A renormalized lower bound for a spin-½ chain with XXZ, ZXX and Z terms

Each site n ∈ ℤ has a spin ½, with Pauli matrices Xₙ, Yₙ, Zₙ, and

H = Σₙ [XₙXₙ₊₁Zₙ₊₂ + ZₙXₙ₊₁Xₙ₊₂ + 0.25 Zₙ].

Bound the ground-state energy per site, e, by consistent marginals that a matrix-product tensor compresses.

Bounds are rounded outwards (lower ones down, upper ones up). Gaps come from the printed numbers.

Take the matrix-product state with A(↑) = [[−7, −5], [5, −4]] and A(↓) = [[12, −2], [2, 3]]. On the entries 11, 12, 22 of a symmetric M, its transfer map M → ΣAMAᵀ is [[193, 22, 29], [−11, 35, 14], [29, −28, 25]], with leading eigenvalue 196.98. Contracting with the left and right fixed points [[0.849, 0.045], [0.045, 0.151]] and [[0.849, −0.045], [−0.045, 0.151]] (shown rounded) gives ⟨XₙXₙ₊₁Zₙ₊₂⟩ = −0.44946, ⟨ZₙXₙ₊₁Xₙ₊₂⟩ = −0.44946 and ⟨Zₙ⟩ = −0.48804, so e ≤ −1.020. Bond dimension χ = 48 gives e ≤ −1.104. The best product state found has −0.919, which puts the correlation energy at about 0.185. Gaps to −1.104, in brackets below, are fractions of that.

Minimizing the energy over density matrices of a window whose left and right marginals agree gives e ≥ −2.009 on 3 sites (489%), −1.437 on 4 (180%), −1.188 on 5 (45%), −1.187 on 6 (45%), −1.144 on 7 (22%) and −1.116 on 8 (6.5%), the last in 10 s.

Beyond six sites, keep only ω = (1⊗W⊗1)ρ(1⊗W⊗1)ᵀ, of side 4χ², where W sends the inner spins to the product of their matrices: ↑↑ → [[24, 55], [−55, −9]], ↑↓ → [[−94, −1], [52, −22]], ↓↑ → [[−94, −52], [1, −22]], ↓↓ → [[140, −30], [30, 5]], and so on. If R and L multiply in one more spin's matrix on the right and on the left, the next length's ω′ ⪰ 0 has tr_right ω′ = (1⊗R)ω(1⊗R)ᵀ and tr_left ω′ = (L⊗1)ω(L⊗1)ᵀ. The state is also averaged over the rotation by π about z, which the six-site ρ must respect. The true state meets all these conditions whatever the tensor, so each entry below is a lower bound on e. A column ends when it stalls, closes the gap or grows costly.

sites | side of ρ | the tensor above | a χ = 3 tensor with energy −1.093 | a χ = 4 tensor with energy −1.095
8 | 256 | −1.182 (42%), 0.09 s | −1.148 (24%), 0.2 s | −1.125 (11%), 2 s
12 | 4096 | −1.182 (42%), 0.2 s | −1.147 (23%), 0.8 s | −1.123 (10%), 8 s
16 | 65536 | not run | −1.147 (23%), 2 s | −1.123 (10%), 14 s

With χ = 2, 3 or 4, compression by these tensors does no better than eight full sites. A random χ = 2 tensor gives −1.178 (40%) on 12 sites, which beats the tensor above there. Altogether −1.116 ≤ e ≤ −1.104. The lower bound comes from the uncompressed window of eight sites, and the upper from the state with χ = 48, by separate certificates that are not printed.

uncertified mean | optimum on 16 sites, χ = 4 | a trial state of large χ
XₙXₙ₊₁Zₙ₊₂ | −0.5155 | −0.4872
ZₙXₙ₊₁Xₙ₊₂ | −0.5155 | −0.4872
Zₙ | −0.3656 | −0.5218